An acceptor in a spherical valence band under uniaxial strain

The Luttinger parameters are γ₁ = 1 and γ₂ = γ₃ = 0.25. With spin-3/2 matrices J, in effective atomic units, H = 0.8125p² − 0.25(p·J)² + 0.05J_z² − 1/r. Enclose E, the lowest level with F_z = L_z + J_z = 3/2 and even parity, in the 3D continuum.

Bounds are rounded outwards (lower ones down, upper ones up), and each ε up to which W ≥ 0 is proved is rounded down. Gaps and percentages come from the printed numbers.

The bands' inverse masses are 0.5 and 1.5. At p = 0 the states J_z = 3/2, 1/2, −1/2, −3/2 have energies 0.1125, 0.0125, 0.0125 and 0.1125, so the lowest edge is E₀ = 0.0125. The kinetic energy is ½p·Gp for a 12×12 matrix G, whose symmetric choice has eigenvalues 0 (×4), 1.25 (×6) and 2.25 (×2). The momenta commute, so ½iε_abc J_c can be added to G_ab for free, which makes them 0.5 (×10) and 3.5 (×2).

The kinetic energy is at least 0.25p², and the sector's lowest Coulomb level has n = 1, so E ≥ −1/(2·0.5·1²) + 0.0125 ≥ −0.9875. From above, the trial function e^(−λr) with nℓ, m, spin = 1s, 0, 3/2 has ⟨H⟩ = 0.5λ² − λ + 0.1125, and λ = 1 gives E ≤ −0.3875.

To prove E ≥ ε, show that H − ε has no negative eigenvalue. For a share t of the kinetic energy, write H − ε = [t(p² + λ²)/2 − 1/r] + W. The bracket is diagonal in the Sturmians, which are Coulomb functions with the common exponent λ and ⟨1/r⟩ = 1. Its entries are tλn − 1, with n = radial nodes + ℓ + 1, so only the first few are negative. W is a sum of squares ‖Xψ‖². Projecting each Xψ on a few Sturmians can only lower it, and leaves a finite matrix (Bazley–Fox).

Take t = 0.49, λ = 1.7 and ε = −0.6956, so that W = ½p·(G − 0.49)p + diag(0.10005, 0.00005, 0.00005, 0.10005). Drop the last term, which is positive. Let c₁ to c₁₀ be ψ's coefficients on (nℓ, m, spin) = (1s, 0, 3/2), (2s, 0, 3/2), (3s, 0, 3/2), (3d, 2, −1/2), (3d, 1, 1/2), (3d, 0, 3/2), (4s, 0, 3/2), (4d, 2, −1/2), (4d, 1, 1/2), (4d, 0, 3/2). The bracket is nonnegative on all others, and on these it gives
  −0.167c₁² + 0.666c₂² + 1.499c₃² + 1.499c₄² + 1.499c₅² + 1.499c₆² + 2.332c₇² + 2.332c₈² + 2.332c₉² + 2.332c₁₀².
Projected on n ≤ 3, the term in p·(G − t)p adds
  0.3902(c₁ + (√2/3)c₂ − (√3/3)c₃ + 1.132c₄ − 1.132c₅ + (50√6/153)c₆ − (1/3)c₇ + 0.4622c₈ − 0.4622c₉ + 0.3268c₁₀)²
  + 0.4335(c₂ − (√2/2)c₇ + (50/51)c₈ − (50/51)c₉ + (25√2/51)c₁₀)²
  + 0.02020(c₄ − (50/101)c₅ + (25√2/101)c₆ + (√6/6)c₈ − 0.2021c₉ + 0.1429c₁₀)²
  + 0.01525(c₅ − 0.2341c₆ + (√6/6)c₉ − 0.09559c₁₀)²
  + 0.01189(c₆ + (√6/6)c₁₀)²
  + 0.01683(c₈ − (50/101)c₉ + (25√2/101)c₁₀)²
  + 0.01271(c₉ − 0.2341c₁₀)²
  + 0.009907(c₁₀)².
The sum has the diagonal 0.223, 1.19, 1.63, 2.02, 2.02, 1.76, 2.59, 2.85, 2.85, 2.60. Eliminating c₁₀ down to c₁ gives the pivots 2.60, 2.80, 2.73, 2.50, 1.75, 1.92, 1.83, 1.57, 0.968, 0.027. With no negative pivots, E ≥ −0.6956.

Now every square is projected on n ≤ N + 1 and ℓ ≤ max ℓ + 1. The upper bound is Rayleigh–Ritz's on n ≤ N, with its own λ, and both are checked in interval arithmetic.
N | max ℓ | functions | λ | t | lower | upper | gap/binding | seconds, given λ
1 | 0 | 1 | 1.6 | 0.48 | −0.602 | −0.38 | 0.40 | 0.2
2 | 1 | 2 | 1.5 | 0.498 | −0.574 | −0.38 | 0.35 | 0.09
3 | 2 | 6 | 1.5 | 0.49 | −0.560 | −0.5375 | 0.040 | 0.09
5 | 4 | 18 | 1.5 | 0.49 | −0.5509 | −0.5447 | 0.011 | 0.09
7 | 5 | 34 | 1.5 | 0.49 | −0.5485 | −0.54593 | 0.0046 | 0.1
10 | 6 | 74 | 1.5 | 0.49 | −0.54723 | −0.54620 | 0.0018 | 0.1
14 | 7 | 122 | 1.5 | 0.49 | −0.54671 | −0.546309 | 7.2e-4 | 0.2
20 | 8 | 242 | 1.5 | 0.49 | −0.54649 | −0.546334 | 2.8e-4 | 0.4
28 | 10 | 442 | 1.5 | 0.49 | −0.546396 | −0.546338 | 1.0e-4 | 0.9
36 | 12 | 698 | 1.5 | 0.49 | −0.546367 | −0.546338 | 5.2e-5 | 2
The binding energy obeys 0.558838 ≤ E₀ − E ≤ 0.558867, and relative gaps use its lower end. The earlier lower bounds fall short of the best upper one by 79% (heaviest mass) and 27% (the worked projection).

Keeping only the lowest angular momenta, at N = 20 and the same λ, with t searched afresh:
max ℓ | its weight in ψ at N = 36 (uncertified) | lower | upper
0 | 0.8751 | −0.550 | −0.38
2 | 0.1248 | −0.54649 | −0.546312
4 | 1.6e-5 | −0.54649 | −0.546334
6 | 1.7e-9 | −0.54649 | −0.546334

At N = 20 and λ = 1.5, a small t leaves more Sturmians with tλn < 1, and a large t makes W ≥ 0 fail sooner:
t | 1/(tλ) | W ≥ 0 is proved up to ε = | lower
0.05 | 13.3 | −0.0438 | none found
0.1 | 6.67 | −0.1000 | −0.5495
0.3 | 2.22 | −0.3250 | −0.54685
0.49 | 1.36 | −0.5388 | −0.54649

The best Ritz function's moments (uncertified), with the first trial's in brackets, are ⟨1/r⟩ ≈ 1.30 (1.00), ⟨r⟩ ≈ 1.21 (1.50), ⟨p²⟩ ≈ 2.13 (1.00), ⟨J_z⟩ ≈ 1.34 (1.50) and ⟨J_z²⟩ ≈ 2.04 (2.25).

Other levels, bounded the same way:
sector | level | lower | upper | level − E ≥ | ≤
F_z = 1/2, even | 1 | −0.62867 | −0.62860 | −0.08234 | −0.08223
F_z = 3/2, odd | 1 | −0.18145 | −0.18144 | 0.36488 | 0.36493
F_z = 1/2, odd | 1 | −0.19110 | −0.19109 | 0.35523 | 0.35528

The sector's lowest level of H + gJ_z² is concave in g, and its slope is the mean ⟨J_z²⟩. So the chords between lower bounds at ±g and E ≤ −0.546338 enclose that mean.
g | lower at g | lower at −g | mean ≥ | ≤
0.01 | −0.525994 | −0.566818 | 2.034 | 2.048
0.002 | −0.542286 | −0.550452 | 2.026 | 2.057
0.0002 | −0.545959 | −0.546776 | 1.89 | 2.19